Using the spin of an open shell in a 2-RDM bound: 7 electrons in 6 orbitals of the chloromethyl radical with its C–H3 and C–H4 bonds stretched to 1.80 Å

The chloromethyl radical (CH₂Cl, SMILES [CH2]Cl), with its C–H3 and C–H4 bonds stretched from 1.07 to 1.80 Å. It lies in the yz plane. We keep 7 electrons in 6 localized ROHF/def2-SVP orbitals of the doublet, and freeze the other 18. Filled in the mean field: 1 = σ(H3–C–H4), 2 = py(Cl), 3 = σ′(H3–C–H4). Half filled: 4 = px(C). Empty: 5 = σ*(C–H3), 6 = σ*(C–H4).

H = Σ h_pq E_pq + ½ Σ (pq|rs)(E_pq E_rs − δ_qr E_ps), where E_pq = a_p†a_q + b_p†b_q, and a and b annihilate up and down electrons. Our bounds are for this finite model, defined by these rounded integrals, with h_pq = h_qp, (pq|rs) = (qp|rs) = (rs|pq) and all others zero. Repulsion integrals under 12 were replaced by their mean field. All energies are in millihartree.
h11 = −2728, h22 = −2209, h33 = −2260, h44 = −2510, h55 = −2141, h66 = −2141, h15 = −227, h16 = −227, h23 = −112, h25 = −62, h26 = 62, h35 = −278, h36 = 278, h56 = 80
(11|11) = 484, (11|22) = 234, (11|33) = 390, (11|44) = 459, (11|55) = 421, (11|66) = 421, (22|22) = 521, (22|33) = 219, (22|44) = 293, (22|55) = 233, (22|66) = 233, (33|33) = 377, (33|44) = 350, (33|55) = 385, (33|66) = 385, (44|44) = 542, (44|55) = 394, (44|66) = 394, (55|55) = 521, (55|66) = 311, (66|66) = 521
(13|13) = 100, (14|14) = 72, (15|15) = 75, (16|16) = 75, (34|34) = 12, (35|35) = 102, (36|36) = 102, (45|45) = 22, (46|46) = 22, (56|56) = 23
(11|15) = 72, (11|16) = 72, (11|23) = 12, (11|25) = 24, (11|26) = −24, (11|35) = 58, (11|36) = −58, (11|56) = −18, (22|15) = 18, (22|16) = 18, (22|25) = −37, (22|26) = 37, (22|35) = 37, (22|36) = −37, (22|56) = −28, (33|25) = 22, (33|26) = −22, (33|35) = 13, (33|36) = −13, (44|15) = 87, (44|16) = 87, (44|23) = 23, (44|25) = 18, (44|26) = −18, (44|35) = 87, (44|36) = −87, (44|56) = −43, (55|13) = 92, (55|15) = 28, (55|16) = 34, (55|25) = 35, (55|26) = −13, (55|35) = −32, (55|36) = −86, (55|56) = −13, (66|13) = −92, (66|15) = 34, (66|16) = 28, (66|25) = 13, (66|26) = −35, (66|35) = 86, (66|36) = 32, (66|56) = −13
(13|15) = 12, (13|16) = −12, (13|35) = −46, (13|36) = −46, (14|45) = 28, (14|46) = 28, (15|16) = 21, (15|35) = 62, (15|36) = −20, (15|56) = −15, (16|35) = 20, (16|36) = −62, (16|56) = −15, (23|35) = 13, (23|36) = −13, (35|56) = −30, (36|56) = 30

How cheaply can we narrow the window on the energy E of the lowest doublet, and how much comes from its spin alone? The variational 2-RDM (two-electron reduced density matrix) lower bound, or bootstrap, is a semidefinite program. Its unknowns are the one- and two-body moments (expectation values), and it minimizes ⟨H⟩ under conditions that the true state meets. The moments that it finds, the minimizer, need not be those of any state. They can be taken real, and averaged over spin rotations and the changes of orbitals' signs that leave H unchanged. For an open shell, averaging over rotations makes the program smaller but the bound weaker. We start with the sum rules ⟨N⟩ = 7, ⟨E_pq N⟩ = 7⟨E_pq⟩ and ⟨S²⟩ = ¾, and with ⟨O†O⟩ ≥ 0 for every O that removes two electrons (the P condition), adds two (Q) or moves one (G). Our plan from the start is to take the state with Sz = S in place of the average over rotations. In the first step we compare that with some cheap conditions, and then we set a target for the gap. At each later step we try further conditions, going on to larger ones, up to a limit, if none gains much. We shortlist them by their results, and from that list keep the cheapest that meets the target, or else the cheapest that gains at least two thirds as much as the best.

For orbital 1, say, α1 = a1†a1, β1 = b1†b1, α1′ = 1 − α1, n1 = E11, m1 = 2 − n1, q1 = n1 − 1, S1 is its spin, and z1 and s1 project on zero and single occupation. A configuration lists the number of electrons in each orbital. The upper bound comes from a trial state, here the lowest doublet eigenvector, at −10311.24. Its main configurations, with their weights rounded down, are 222100 87.2%, 220120 2.4%, 220102 2.4%, 121120 1.7%, 121102 1.7%, 122110 0.78%. Numbers are computed in floating point unless they are called proved. Proved bounds are rounded outwards. Unproved energies and gains can be off by 1 in their last digit, as we round them so that they add up. Working uses the printed numbers, an expectation value given without working uses the unrounded moments, and a 0 may be a small number rounded.

Step 1. P, Q and G give −10325.30, which leaves a gap of 14.06. We show a few of the moments, rounded, in units of 10⁻⁴. We mostly pick ones that differ a lot from the trial state's, or that a test below depends on.
moment | meaning | trial state | minimizer
q4 | excess electrons in px(C) | 0 | −267
s4 | px(C) singly occupied | 10000 | 9684
z1 | σ(H3–C–H4) empty | 123 | 386
S1·S4 | spin correlation of σ(H3–C–H4) and px(C) | 9 | −172
S3·S4 | spin correlation of σ′(H3–C–H4) and px(C) | −65 | 252
E51 | an electron from σ(H3–C–H4) to σ*(C–H3) | −300 | −369
E41² | a pair from σ(H3–C–H4) to px(C) | 0 | −490
Against the trial state, the minimizer changes the terms of H that move no electrons by +16.5. Among the others, it saves most on moving an electron from σ(H3–C–H4) to σ*(C–H3) (−4.7), then an electron from σ(H3–C–H4) to σ*(C–H4) (−4.7), then a pair from σ(H3–C–H4) to px(C) (−3.5).

In this step we search separately for inequalities that involve the total spin, and reserve up to two numbered tests for them, even if other kinds of test promise more. To find the other numbered tests, we scan thousands of simple inequalities and equations at the minimizer, and pick a few that it breaks, favouring short ones with a large estimated gain.

(1) While σ(H3–C–H4) holds one electron, the other orbitals have spin 0 or 1, to make ½ in all. Then S1·S = ½(S² + S1² − (S − S1)²) is ¾ or −¼. So S1·S ≥ −¼ s1.
⟨S1·S⟩ = ⟨¾ s1 + S1·S2 + S1·S3 + S1·S4 + S1·S5 + S1·S6⟩ = ¾(226) + (−2) + (−199) + (−172) + 16 + 16 = −171.5
⟨¼ s1 + S1·S⟩ = ¼(226) + (−171.5) = −115, which is impossible. The trial state gives 307. Mixing in 115/422 ≈ 27% of the trial state would repair it, so alone it can close at most that much of the gap.

(2) An orbital that is empty or doubly occupied acts as a spin ½ (Anderson's pseudospin), which adding a pair flips. W = ¼[(n1 − 1)(n4 − 1) + (E14² + E41²)] is a product of the pseudospins of σ(H3–C–H4) and px(C). It is ¼ or −¾ if neither is singly occupied, and otherwise 0. So W ≥ −¾(1 − s4).
⟨¾(1 − s4) + W⟩ = ⟨¾ + ¼ q4 − ¾ s4 − ¼ m1q4 + ½ E41²⟩ = 7500 + ¼(−267) − ¾(9684) − ¼(178) + ½(−490) ≈ −119, which is impossible. The trial state gives 0.

(3) The spin of σ(H3–C–H4) can't pair fully with σ′(H3–C–H4) and px(C) at once. They have spin j ≤ 1, and its product with a spin ½ is at least −(j + 1)/2. So S1·(S3 + S4) ≥ −s1.
⟨s1 + S1·S3 + S1·S4⟩ = 226 + (−199) + (−172) = −145, which is impossible. The trial state gives 317.

Erdahl's T1 condition is ⟨O†O + OO†⟩ ≥ 0 for any sum O of products of three annihilators. The three-body terms cancel. T2 is like T1, but for products of a creator followed by two annihilators. T2′ extends T2 by letting each of its two squares add its own single annihilators, on any of the same orbitals, to O. Braces limit O to some orbitals. Three sets in braces give the orbitals for each of O's three factors. Doublet or quartet limits O to that spin. We can ask that a few orbitals have a positive reduced density matrix, with only the electron numbers and spins that the other orbitals can complete. Its higher moments are new unknowns, shared with any other condition on those orbitals.
A condition's cost is its number of Lagrange multipliers: one for an equation or inequality, and r(r + 1)/2 for each spin block with r rows, which makes 2034 for P, Q and G. Its least eigenvalue is that of its matrix at the current minimizer, in the moments' units, with a row for each distinct product of operators. Its gain is the rise in the bound when we add it and solve again. A density matrix has a row for each allowed state. Higher moments are chosen to make the least eigenvalue as large as possible, even where kept conditions share them.
Instead of averaging over rotations, we can take the member |ψ⟩ of the multiplet with Sz = S. Its up and down moments are then separate unknowns, the sum rules say that N↑ − 4, N↓ − 3 and S₊ = Σ a_p†b_p annihilate it, and each block has one change in Sz instead of one spin.
To search for good orbitals for a type of condition, we estimate the gains of many choices, solve with up to three of the most promising, and list the best. Other candidates may just take the orbitals of a numbered test. In all we solve with 14 conditions, and list 8.
condition | cost | least eigenvalue | gain
(1) alone | 1 | – | 0.10
(1) for every choice of orbitals | 6 | – | 0.10
(2) for every choice of orbitals | 30 | – | 0.42
density matrix of {1,3,4} | 104 | −20 | 1.05
T1 on {1,3,5,6} | 220 | −122 | 3.61
quartet T2 on {1,3,5,6} | 300 | −135 | 2.91
T2′ on {1,3,5,6}†{4}{1,3,5,6} | 1039 | −398 | 5.77
P, Q and G for Sz = S | 5772 | – | 9.79
Taking Sz = S gains most in this table, but we put a low cap on the others' cost. Adding all of T1 instead would gain 10.40 at a cost of 2695. As planned, we take Sz = S from now on, and the gap falls to 4.27. We set a target of 0.7.

Step 2.
moment | meaning | trial state | minimizer
m1q4 | holes in σ(H3–C–H4) times excess electrons in px(C) | 0 | 76
α3 − β3 | spin density of σ′(H3–C–H4) | −40 | 54
α4 − β4 | spin density of px(C) | 9751 | 9580
S1·S3 | spin correlation of σ(H3–C–H4) and σ′(H3–C–H4) | −254 | −164
E43² | a pair from σ′(H3–C–H4) to px(C) | 0 | 56

(4) W = ¼[(n3 − 1)(n4 − 1) + (E34² + E43²)] is a product of the pseudospins of σ′(H3–C–H4) and px(C). It is ¼ or −¾ if neither is singly occupied, and otherwise 0. So W ≤ ¼(1 − s4).
⟨¼(1 − s4) − W⟩ = ⟨½ − ¼ α3′ − ¼ β3′ − ½ α4 − ½ β4 + ¼ α3′α4 + ¼ β3′α4 + ¼ α3′β4 + ¼ β3′β4 + ½ α4β4 − a4†b4†b3a3⟩ = 5000 − ¼(799) − ¼(853) − ½(9774) − ½(194) + ¼(698) + ¼(667) + ¼(52) + ¼(171) + ½(7) − 28 = −24.5, which is impossible. The trial state gives 0.

(5) X = α4 + β4 − α1′ takes integer values, so X(X − 1) ≥ 0.
⟨½X(X − 1)⟩ = ⟨α1′ − α1′α4 − α1′β4 + α4β4⟩ = 325 − 298 − 91 + 7 = −57, which is impossible. The trial state gives 0.

(6) In a doublet, the spins of σ′(H3–C–H4) and px(C) are correlated equally along every axis, since 3 S3z S4z − S3·S4 has spin 2, which can't couple ½ to ½.
⟨3 S3z S4z − S3·S4⟩ = ⟨−½ α3′α4 + ½ β3′α4 + ½ α3′β4 + a3†b4†b3a4 − ½ β3′β4⟩ = −½(698) + ½(667) + ½(52) + 42 − ½(171) = −33, which is impossible.

Spin-resolved P, Q and G count only the part of O|ψ⟩ whose spin equals its Sz = M ≥ 0. With O′ = [S₊, O] and O″ = [S₊, O′], its squared norm is ⟨O†O⟩ − ⟨O′†O′⟩/(2M + 2) + ⟨O″†O″⟩/(2(2M + 2)(2M + 3)). The quadrupole sum rules say that all two-body operators of spin 2 have zero expectation in a doublet.
We solve with 15 conditions, and list 11.
condition | cost | least eigenvalue | gain
(5) alone | 1 | – | 0.13
(4) alone | 1 | – | 0.04
density matrix of {3,4} | 26 | – | 0.07
quadrupole sum rules | 120 | – | 0.69
density matrix of {3,5,6} | 218 | – | 0.67
T2 on {4}†{3,5,6}{1,3,5,6} | 504 | −156 | 0.93
T1 on {1,5}{1,3,6}{3,5,6} | 526 | −88 | 1.48
T1 on {1,3,5,6} | 620 | −97 | 1.72
spin-resolved P | 786 | −65 | 0.16
spin-resolved Q | 786 | −119 | 0.58
spin-resolved G | 3294 | −167 | 1.22
We keep T1 on {1,5}{1,3,6}{3,5,6}, and the gap falls to 2.79.

Step 3.
moment | meaning | trial state | minimizer
s4 | px(C) singly occupied | 10000 | 9934
α3 − β3 | spin density of σ′(H3–C–H4) | −40 | 9
α4 − β4 | spin density of px(C) | 9751 | 9619
E14E64 | electrons from px(C) to σ(H3–C–H4) and from px(C) to σ*(C–H4) | 0 | −44
E61E53 | electrons from σ(H3–C–H4) to σ*(C–H4) and from σ′(H3–C–H4) to σ*(C–H3) | −902 | −1121

(7) In a doublet, the spins of σ(H3–C–H4) and σ*(C–H3) are correlated equally along every axis, since 3 S1z S5z − S1·S5 has spin 2, which can't couple ½ to ½.
⟨3 S1z S5z − S1·S5⟩ = ⟨−½ α1′α5 + ½ β1′α5 + ½ α1′β5 + a1†b5†b1a5 − ½ β1′β5⟩ = −½(184) + ½(277) + ½(144) + (−4) − ½(252) = −11.5, which is impossible.

(8) This tests the amplitude for moving two electrons from px(C) to σ(H3–C–H4) and σ*(C–H4) with the T2′ operators u = b5†a4b4, v = b6†a4b4, w = α4′a1 and x = β4a1, writing (u,v) for ⟨u†v + vu†⟩.
(u,u) = ⟨α4β4β5′ + α4′β4′β5⟩ = ⟨β5 + α4β4 − α4β5 − β4β5⟩ = 619 + 9 − 539 − 50 = 39
(v,v) = ⟨α4β4β6′ + α4′β4′β6⟩ = ⟨β6 + α4β4 − α4β6 − β4β6⟩ = 614 + 9 − 550 − 56 = 17
(w,w) = ⟨α1α4′ + α1′α4′⟩ = ⟨1 − α4⟩ = 10000 − 9786 = 214
(x,x) = ⟨α1β4 + α1′β4⟩ = ⟨β4⟩ = 167
(u,v) = ⟨b6†b5 − b6†b5α4 − b6†b5β4⟩ = 250 − 257 − 4 = −11
(u,w) = ⟨−a1†b5†b4a4⟩ = 30
(u,x) = ⟨a1†b5†b4a4⟩ = −30
(v,w) = ⟨−a1†b6†b4a4⟩ = 31
(v,x) = ⟨a1†b6†b4a4⟩ = −31
(w,x) = ⟨β4 − α4β4⟩ = 167 − 9 = 158
For O = u + v − w + x, (O,O) = 39 + 17 + 214 + 167 + 2(−11) − 2(30) + 2(−30) − 2(31) + 2(−31) − 2(158) = −145, which is impossible. The trial state gives 0.

We solve with 13 conditions, and list 10.
condition | cost | least eigenvalue | gain
T1 on {1,4,6} | 92 | −15 | 0.03
quadrupole sum rules | 120 | – | 0.60
T1 on {4}{1,5,6}{1,5,6} | 168 | −45 | 0.25
density matrix of {1,5,6} | 218 | – | 0.22
T2′ on {4,5,6}†{4}{1,4} | 432 | −32 | 0.07
T1 on {1,3,5,6} | 620 | −26 | 0.24
spin-resolved P | 786 | −42 | 0.15
spin-resolved Q | 786 | −56 | 0.38
T2 on {1,3,5}†{4}{1,3,6} | 846 | −46 | 0.23
spin-resolved G | 3294 | −101 | 1.02
The last addition has cut the gain of T1 on {1,3,5,6} from 1.72 to 0.24. We keep spin-resolved G, and the gap falls to 1.77.

Step 4.
moment | meaning | trial state | minimizer
q4 | excess electrons in px(C) | 0 | −43
s4 | px(C) singly occupied | 10000 | 9931
α3 − β3 | spin density of σ′(H3–C–H4) | −40 | 1
α4 − β4 | spin density of px(C) | 9751 | 9633
E61E53 | electrons from σ(H3–C–H4) to σ*(C–H4) and from σ′(H3–C–H4) to σ*(C–H3) | −902 | −1086
Against the trial state, the minimizer changes the terms of H that move no electrons by +3.99. Among the others, it saves most on moving two electrons from σ(H3–C–H4) and σ′(H3–C–H4) to σ*(C–H3) and σ*(C–H4) (−1.34), then a pair from σ(H3–C–H4) to σ*(C–H3) (−1.07), then a pair from σ(H3–C–H4) to σ*(C–H4) (−0.93).

We solve with 20 conditions, and list 12.
condition | cost | least eigenvalue | gain
quadrupole sum rules | 120 | – | 0.18
density matrix of {1,5,6} | 218 | – | 0.11
T1 on {1,3,5,6} | 620 | −21 | 0.25
spin-resolved P | 786 | −4.3 | 0.03
spin-resolved Q | 786 | −5.1 | 0.06
T1 on {1,3}{5,6}{2,3,6} | 884 | −20 | 0.23
T2′ on {1,2,3,4,5,6}†{1,4}{1,4} | 1848 | −25 | 0.10
T2′ on {1,4,6} | 1896 | −12 | 0.03
T2 on {1,2,3,5,6}†{4}{1,3,5} | 2310 | −27 | 0.22
T1 on {1,2,3,5,6} | 2660 | −29 | 0.85
T2 on {1,3,5,6}†{1,4}{4,5,6} | 4580 | −32 | 0.15
T2 on {1,3,4,5,6}†{4}{1,3,4,5,6} | 4710 | −41 | 0.35
We keep T1 on {1,2,3,5,6}, and the gap falls to 0.92.

Step 5.
moment | meaning | trial state | minimizer
q4 | excess electrons in px(C) | 0 | −21
s4 | px(C) singly occupied | 10000 | 9940
α3 − β3 | spin density of σ′(H3–C–H4) | −40 | −1
α4 − β4 | spin density of px(C) | 9751 | 9664
E51E63 | electrons from σ(H3–C–H4) to σ*(C–H3) and from σ′(H3–C–H4) to σ*(C–H4) | 902 | 1021

(9) In a doublet, the spins of σ(H3–C–H4) and px(C) are correlated equally along every axis, since S1·S4 − 3 S1z S4z has spin 2, which can't couple ½ to ½.
⟨S1·S4 − 3 S1z S4z⟩ = ⟨½ α1′α4 − ½ β1′α4 − ½ α1′β4 − a1†b4†b1a4 + ½ β1′β4⟩ = ½(286) − ½(408) − ½(30) − (−10) + ½(122) = −5, which is impossible.

We solve with 10 conditions, and list 8.
condition | cost | least eigenvalue | gain
quadrupole sum rules | 120 | – | 0.12
T1 on {1,4,5,6} | 620 | −15 | 0.15
spin-resolved P | 786 | −0.43 | 0.00
spin-resolved Q | 786 | −2.5 | 0.02
T1 on {1,4}{1,3,4,5}{1,3,5,6} | 1650 | −24 | 0.19
all of T1 | 8610 | −27 | 0.36
T2′ on {1,3,5,6} | 9912 | −23 | 0.27
T2 on {1,3,4,5,6}†{1,4,5,6}{1,4,5,6} | 13140 | −20 | 0.17
We keep all of T1, and the gap falls to 0.56.

That meets the target. All three spin-resolved conditions and the quadrupole sum rules, in place of our additions, would leave 2.53. Leaving out each addition in turn would lose 0.00, 0.13, 0.00 and 0.36. So spin-resolved G, the costliest that the target can spare, could now be dropped, which would save 3294 and leave a gap of 0.69. For comparison, P, Q and G for Sz = S would leave 0.69 with all of T1 at a cost of 8610, or 0.04 with all of T2′ at a cost of 109632.

For the conditions that we kept, the Lagrange multipliers write H as a constant plus terms with nonnegative expectation values (a sum-of-squares certificate, too long to print). Rounding them and the trial state, checking in exact arithmetic and rounding the result outwards proves −10311.81 ≤ E ≤ −10311.24.
Evaluating the certificate in the trial state shows where the remaining gap is, rounded so as to add up: 0.09 in Q, 0.04 in G, 0.25 in spin-resolved G, 0.01 in T1 on {1,2,3,5,6} and 0.17 in all of T1. The other conditions have under 0.01 each.